Lattice gas on a chain with the infinite-range repulsion 243(1/3)ʳ, altered at short range

Each site of an infinite chain holds at most one classical particle, and every pair at distance r costs V(r) = 243(1/3)ʳ, except that V(4) = 27. Bound the least energy per site, E₀, over all configurations of density θ = 3/8, 3/7, 4/7 or 5/8.

Bounds, including those on the terms of a sum, are rounded outwards (lower ones down, upper ones up). Gaps come from the printed bounds.

Number the particles along the chain. The distance from one to its k-th successor is an integer with mean k/θ. If a potential U is convex, Jensen's inequality says that it costs least when that distance takes only the two nearest integers. Summing over k gives Hubbard's lower bound.

Here V = 81, 27, 9, 27, 1, 1/3, … is not convex, as its second difference is −44 at r = 4. The greatest convex U below V differs from it in U(4) = 5.

Another bound treats distances below R exactly, by a linear program over the frequencies of R-site windows. The positive tail can be dropped, or kept as a convex potential by extending it linearly inwards. For R = 5 the extension is 11/3, 3, 7/3 and 5/3 at r = 1, 2, 3 and 4, which leaves 232/3, 24, 20/3 and 76/3 for the windows. Hubbard's bound on the convex part is then added to theirs.

At θ = 3/8, k = 1 to 3 cost at least (U(2) + 2U(3))/3 = 15, (2U(5) + U(6))/3 ≥ 0.7777 and U(8) ≥ 0.0370 per particle. Each further 3 in k adds 8 to the distances, and all those terms add at least 0.0024. The sum, times θ, gives E₀ ≥ 5.9314. Particles at ⌊k/θ⌋ repeat 10100100 and have just these distances, at all of which U = V, so they are a ground state, and the same series, rounded up, gives E₀ ≤ 5.9315.

At θ = 3/7, k = 1 to 3 cost at least (2U(2) + U(3))/3 = 21, (U(4) + 2U(5))/3 ≥ 2.3333 and U(7) ≥ 0.1111 per particle. Each further 3 in k adds 7 to the distances, and all those terms add at least 0.0104. The sum, times θ, gives E₀ ≥ 10.052. The most even pattern, 1010100 repeated, has E ≤ 13.195. Domains that repeat 10100 on 5/14 and 110100101001010010 on 9/14 of the chain do better, with E ≤ 11.378. So Hubbard's bound leaves a gap of 12% of that energy. The table gives the lower bounds from windows, with their gaps.

R | tail dropped | tail kept
5 | 10.928 (4.0%) | 11.337 (0.36%)
6 | 11.321 (0.50%) | 11.353 (0.22%)
8 | 11.365 (0.11%) | 11.374 (0.035%)
10 | 11.375 (0.026%) | 11.377 (0.0088%)

So 11.377 ≤ E₀ ≤ 11.378, which meet to within rounding.

At θ = 4/7, k = 1 to 4 cost at least (U(1) + 3U(2))/4 = 40.5, (U(3) + U(4))/2 = 7, (3U(5) + U(6))/4 ≥ 0.833 and U(7) ≥ 0.111 per particle. Each further 4 in k adds 7 to the distances, and all those terms add at least 0.021. The sum, times θ, gives E₀ ≥ 27.694. The most even pattern, 1101010 repeated, has E ≤ 33.981. Domains that repeat 110101101011010010 on 9/14 and 11010 on 5/14 of the chain do better, with E ≤ 32.164. So Hubbard's bound leaves a gap of 14%.

R | tail dropped | tail kept
5 | 31.500 (2.1%) | 32.123 (0.13%)
6 | 32.035 (0.40%) | 32.139 (0.078%)
8 | 32.142 (0.068%) | 32.160 (0.012%)
10 | 32.160 (0.012%) | 32.162 (0.0062%)

So 32.162 ≤ E₀ ≤ 32.164.

At θ = 5/8, k = 1 to 5 cost at least (2U(1) + 3U(2))/5 = 48.6, (4U(3) + U(4))/5 = 8.2, (U(4) + 4U(5))/5 = 1.8, (3U(6) + 2U(7))/5 ≥ 0.244 and U(8) ≥ 0.037 per particle. Each further 5 in k adds 8 to the distances, and all those terms add at least 0.0088. The sum, times θ, gives E₀ ≥ 36.806. The most even pattern, 11011010 repeated, has E ≤ 42.307. No period of up to 18 sites does better. So Hubbard's bound leaves a gap of 13%.

R | tail dropped | tail kept
5 | 41.625 (1.6%) | 42.306 (0.0024%)
6 | 42.125 (0.43%) | 42.306 (0.0024%)
8 | 42.277 (0.071%) | 42.306 (0.0024%)
10 | 42.304 (0.0071%) | 42.306 (0.0024%)

So 42.306 ≤ E₀ ≤ 42.307, which meet to within rounding.

The linear programs took 0.5 s.